Bound states of a waveguide link with two leads

← A · · · ·
· B · · · C
D E F G H I
J · · K · ·
· · · L → ·

The lettered columns are 5, 3, 4, 3, 3 and 5 wide, and the rows, from the top, 4, 3, 3, 5 and 5 high. Each arrow continues its row or column to infinity. With hard walls, bound the eigenvalues λₙ of −∇² below the continuum.

Bounds are rounded outwards (lower ones down, upper ones up).

The leads are 4 and 5 wide, so the continuum's edge is π²/25 = 0.3947842. Cutting off the leads and separating these pieces, with Neumann conditions on all sides that aren't entirely wall, can only lower any level that lies below the edge:

piece | size | hard on | levels/π²
A | 3×4 | right, top | too high: (1/6)² + (1/8)² = 25/576
B | 3×3 | left, right | too high: (1/3)² + 0 = 1/9
CI | 5×6 | right, bottom, top | (1/10)² + (1/6)² = 17/450; too high: (3/10)² + (1/6)² = 53/450
D | 5×3 | left, top | (1/10)² + (1/6)² = 17/450; too high: (3/10)² + (1/6)² = 53/450
EF | 7×3 | bottom | 0 + (1/6)² = 1/36; too high: (1/7)² + (1/6)² = 85/1764
GH | 6×3 | top | 0 + (1/6)² = 1/36; too high: (1/6)² + (1/6)² = 1/18
J | 5×5 | left, right, bottom | too high: (1/5)² + (1/10)² = 1/20
K | 3×5 | left, right | too high: (1/3)² + 0 = 1/9
L | 3×5 | left, bottom | (1/6)² + (1/10)² = 17/450; too high: (1/6)² + (3/10)² = 53/450

With five values below 1/25, at most five levels lie there. Hard walls around DJ give 89/1600, too high to show binding.

Hersch's method gives each shared border its own number p, and adds p∫ψ² over that border to the energy on one side and −p∫ψ² on the other, which changes nothing in total. Each rectangle then separates into intervals with these Robin coefficients at their ends (∞ at walls, 0 at leads), and the lettered part's energy is at least the lowest rectangle's level. The table gives each interval's two coefficients and its ground state, with rounded constants and coordinates measured within the rectangle, and adds up the exact levels, each rounded down.

cell | x ends: ground state | y ends: ground state | level ≥
A | (0, ∞): cos(πx/6) | (0.1, ∞): sin(0.448(4−y)) | 0.274 + 0.200 = 0.474
B | (∞, ∞): sin(πx/3) | (−0.7, −0.1): cosh(0.724(3−y) − 0.14) | 1.096 − 0.525 = 0.571
C | (∞, ∞): sin(πx/5) | (−0.2, ∞): sin(0.351(3−y)) | 0.394 + 0.123 = 0.517
D | (∞, 0.3): sin(0.435x) | (0, ∞): cos(πy/6) | 0.189 + 0.274 = 0.463
E | (−0.3, 0.7): sinh(0.235(3−x) + 0.35) | (∞, 0.7): sin(0.770y) | −0.056 + 0.592 = 0.536
F | (−0.7, 0.3): cosh(0.702(4−x) + 0.46) | (∞, ∞): sin(πy/3) | −0.493 + 1.096 = 0.603
G | (−0.3, 0.7): sinh(0.235(3−x) + 0.35) | (0.7, ∞): sin(0.770(3−y)) | −0.056 + 0.592 = 0.536
H | (−0.7, 0): cosh(0.719(3−x)) | (∞, ∞): sin(πy/3) | −0.517 + 1.096 = 0.579
I | (0, ∞): cos(πx/10) | (∞, 0.2): sin(0.627y) | 0.098 + 0.392 = 0.490
J | (∞, ∞): sin(πx/5) | (∞, 0): sin(πy/10) | 0.394 + 0.098 = 0.492
K | (∞, ∞): sin(πx/3) | (−0.4, −0.7): cosh(0.704y − 0.64) | 1.096 − 0.497 = 0.599
L | (∞, 0): sin(πx/6) | (∞, 0.4): sin(0.458y) | 0.274 + 0.209 = 0.483

The lowest is 0.463, which clears the edge.

Cut each lead off. A hard wall at the cut raises the levels. A Robin wall with the coefficient κ = √(t − ε), where t is that lead's threshold, can only lower any level that lies below the energy ε. With ε at the edge, finite elements (Lehmann–Goerisch from below, Ritz from above) bracket the count:

lead kept, in widths | Robin levels ≥ | hard levels ≤ | count | time
0 | 0.5225 | 0.5229 | 0 | 0.3 s
1/2 | 0.4576 | 0.5229 | 0 | 0.2 s
3/2 | 0.4140 | 0.4729 | 0 | 0.2 s

So no level lies below the edge.